Glauber dynamics of the hard-core gas on the triangular lattice with a site on every edge

Every site of the triangular lattice with a site on every edge (each corner site has 6 neighbours; each edge site has 2 neighbours) has a particle (●) or none (○). A configuration's weight has a factor 0 per bond with both ends occupied, 3/2 per particle on corner sites and 1/5 per particle on edge sites. At rate 1 each site is redrawn given the rest. Bound the generator's least nonzero decay rate Δ, for all large periodic systems whose sides are multiples of 6 cells.

All bounds and ranges are rounded outwards (lower limits down, upper ones up). The percentage width comes from the printed bounds.

Dobrushin's bound. A one-site difference between two coupled copies heals at rate 1. It spreads to a neighbour no faster than its influence, the total variation by which it changes that neighbour's law. So Δ ≥ 1 − Σ influence. Throughout, outside neighbours are treated as independent, even if shared or adjacent, which only adds cases. A site's law, as one neighbour (the partner) changes, with one row for each value of its odds:
other neighbours | odds ●:○ without the partner | P(●) if the partner is ●, ○ | influence
corner site:
●●●●● | 0:1 | 0, 0 | 0
○○○○○ | 3:2 | 0, 3/5 | 3/5
edge site:
● | 0:1 | 0, 0 | 0
○ | 1:5 | 0, 1/6 | 1/6
Here weighting corner and edge sites 6:7 multiplies each term by the neighbour's weight over the site's, and 1 − max(7·1/6, (12/7)·3/5) is −1/6, so it fails.

Pairs. Minus the generator is a sum H of projectors hₓ = 1 − (conditional average over site x), which commute unless adjacent, so H² ≥ H + Σ{h,h′} over bonds. Also {h,h′} ≥ −c(th + h′/t) for any t > 0, with c the two sites' maximal correlation given the rest. The largest distinct values:
their odds without each other | joint weights | c²
3:2, 1:5 | [[0,15], [2,10]] | 30²/(15·12·2·25) = 1/10
So c ≤ 0.3163. Then weighting corner and edge sites 7:4 multiplies each term by the neighbour's weight over the site's, and 1 − max((24/7)·0.3163, (7/2)·0.3163) is about −0.11, so it fails.

Clusters. A semidefinite program shares the products in H² among the bonds and the connected sets of k sites, so that each set's Σb{h,h′} + Σah is ≥ 0 for every boundary. Then Δ ≥ 1 − Σa, summed over the sets that contain a site.
k | shapes | boundary cases | Δ ≥ (each a constant) | Δ ≥ (each a depends on the neighbours) | unknowns in the latter | seconds
2 | 1 | 3 | fails (≈ −0.095) | fails (≈ −0.095) | 2 | 0.01
3 | 2 | 11 | 0.225 | 0.225 | 10 | 0.02
4 | 2 | 18 | 0.243 | 0.243 | 16 | 0.03
5 | 4 | 40 | 0.258 | 0.258 | 35 | 0.1
Without the positive products of non-neighbours, k = 5 gives none.

Upper bound. Δ ≤ ⟨H²⟩/⟨H⟩ for any test function. Take Σεₓuₓ, with u = 1, 0 on ●, ○ and ε alternating in sign. With dₓ = hₓuₓ, the ratio is 1 + 2Σ_bonds Re(ε*ε′)⟨dd′⟩/Σ_sites |ε|²⟨d²⟩. Each average lies between its extremes over all boundary conditions of a surrounding patch:
patch | ⟨d²⟩ corner | ⟨d²⟩ edge | ⟨dd′⟩ | Δ ≤
8 sites (0.01 s) | 0.133 to 0.233 | 0.0258 to 0.0925 | 0.0095 to 0.0371 | 0.777
10 sites (0.01 s) | 0.133 to 0.218 | 0.0258 to 0.0925 | 0.0095 to 0.0371 | 0.770
14 sites (0.02 s) | 0.133 to 0.194 | 0.0284 to 0.0602 | 0.0105 to 0.0221 | 0.664
20 sites (0.5 s) | 0.133 to 0.19 | 0.0379 to 0.0602 | 0.0115 to 0.0181 | 0.628
Per cell, the last is 1 + (−12·0.0115)/(0.19 + 3·0.0602). So 0.258 ≤ Δ ≤ 0.628, a width of 59% of the upper bound.